Ising triangular-lattice fragment of six spins with a mode that stretches three bonds

With Pauli matrices X, Y, Z, and no cut-off on the quanta, whose energy is the unit,
H = h + a†a + gV(a + a†), g = 0.6,
h = 0.5(X₁ + X₂ + X₃ + X₄ + X₅ + X₆) + 0.5(Z₁Z₂ + Z₂Z₃ + Z₂Z₅ + Z₃Z₄ + Z₃Z₅ + Z₅Z₆),
V = Z₁Z₂ + Z₃Z₄ + Z₅Z₆.
Enclose the lowest energy E.

Bounds are rounded outwards (lower ones down, upper ones up). Gaps come from the printed numbers.

h has the lowest level −3.613. With |A|² = A†A, dropping |a + gV|² leaves h − 0.36V² ≥ −5.887, where
V² = 3 + 2(Z₁Z₂Z₃Z₄ + Z₁Z₂Z₅Z₆ + Z₃Z₄Z₅Z₆).
The bound ignores the commutators
C = [h, V] = −i(Y₁Z₂ + Z₁Y₂ + Y₃Z₄ + Z₃Y₄ + Y₅Z₆ + Z₅Y₆),
D = [V, C] = −2(X₁ + X₂ + X₃ + X₄ + X₅ + X₆),
C†C = 6 + 2(X₁X₂ + X₃X₄ + X₅X₆) + 2(Y₁Z₂Y₃Z₄ + Y₁Z₂Z₃Y₄ + Z₁Y₂Y₃Z₄ + Z₁Y₂Z₃Y₄ + Y₁Z₂Y₅Z₆ + Y₁Z₂Z₅Y₆ + Z₁Y₂Y₅Z₆ + Z₁Y₂Z₅Y₆ + Y₃Z₄Y₅Z₆ + Y₃Z₄Z₅Y₆ + Z₃Y₄Y₅Z₆ + Z₃Y₄Z₅Y₆).

Eigenstates have ⟨[H, Va]⟩ = ⟨(C − V)a − gV²⟩ = 0. Adding cg times this and its adjoint turns the square into |a + g(1 − c)V − gcC|², and leaves h − g²[(1 + c²)V² − c(1 − c)D + c²C†C]. Its lowest level, a lower bound on E for any c, is at least −5.838 at c = 0.03, −5.814 at 0.05, −5.789 at 0.1, −5.812 at 0.15 and −5.882 at 0.2 (near the best of eleven values tried, 20 ms in all). For c = 0.1 the operator is
h − 0.3636V² + 0.0324D − 0.0036C†C = −1.1124 + 0.4352(X₁ + X₂ + X₃ + X₄ + X₅ + X₆) − 0.0072(X₁X₂ + X₃X₄ + X₅X₆) + 0.5(Z₁Z₂ + Z₂Z₃ + Z₂Z₅ + Z₃Z₄ + Z₃Z₅ + Z₅Z₆) − 0.0072(Y₁Z₂Y₃Z₄ + Y₁Z₂Z₃Y₄ + Z₁Y₂Y₃Z₄ + Z₁Y₂Z₃Y₄ + Y₁Z₂Y₅Z₆ + Y₁Z₂Z₅Y₆ + Z₁Y₂Y₅Z₆ + Z₁Y₂Z₅Y₆ + Y₃Z₄Y₅Z₆ + Y₃Z₄Z₅Y₆ + Z₃Y₄Y₅Z₆ + Z₃Y₄Z₅Y₆) − 0.7272(Z₁Z₂Z₃Z₄ + Z₁Z₂Z₅Z₆ + Z₃Z₄Z₅Z₆).

The adiabatic bound works with the coordinate q = (a + a†)/2 instead. The zero-point energy of an oscillator of frequency κ gives a†a ≥ (1 − κ²)q² − (1 − κ)/2, and what is left can be minimized at each q. The lowest level of h + 1.2qV is concave in q, so it lies above its chords, and its slope is at most 3.6 in size. At q = −2.4, −2, …, 2.4 it is at least −8.145, −6.82, −5.559, −4.423, −3.558, −3.233, −3.614, −4.51, −5.66, −6.929, −8.257, −9.619, −11.002. With κ = 0.1 the worst piece is −2.809 − 3.405q + 0.99q² − 0.45, at q ≈ 1.720, so E ≥ −6.187. A finer and wider grid gives −6.184 at κ = 0.1, and a coherent state at q = 1.7 gives E ≤ −5.704.

Ritz gives −4.387 with 1 quantum, −4.902 with 2, −5.448 with 4, −5.713 with 8 and −5.7265522 with 16. From below, E ≥ x if every 64×64 pivot Fₙ = h + n − x − (n + 1)g²VFₙ₊₁⁻¹V is positive, where a completed square shows Fₙ ≥ n/2 for large n. With that and Ritz at 29 quanta, E is in [−5.7265525, −5.7265524] (0.1 s). Relative to the shift from h's level (≈ 2.11) the gaps are 7.6% (square), 3.0% (commutator) and 22% (adiabatic).

uncertified means | h | V² | D | C†C
lowest level at c = 0 | −3.11 | 7.72 | 5.35 | 9.26
at c = 0.1 | −2.97 | 8.05 | 4.54 | 9.71
Ritz state, with ⟨a†a⟩ ≈ 2.8 | −2.86 | 8.22 | 3.95 | 10.51

As g varies, with the lower bounds on the left:
g | square | commutator (c) | adiabatic (κ) | E | coherent state
0.15 | −3.716 | −3.695 (0.2) | −3.874 (0.75) | [−3.681, −3.680] | −3.664
0.3 | −4.058 | −3.988 (0.2) | −4.273 (0.4) | [−3.940, −3.939] | −3.893
0.45 | −4.744 | −4.640 (0.15) | −4.987 (0.15) | [−4.571, −4.570] | −4.529
0.6 | −5.887 | −5.789 (0.1) | −6.184 (0.1) | [−5.727, −5.726] | −5.704
0.9 | −9.627 | −9.567 (0.05) | −10.016 (0.05) | [−9.529, −9.528] | −9.520
1.2 | −15.161 | −15.123 (0.03) | −15.597 (0) | [−15.099, −15.098] | −15.089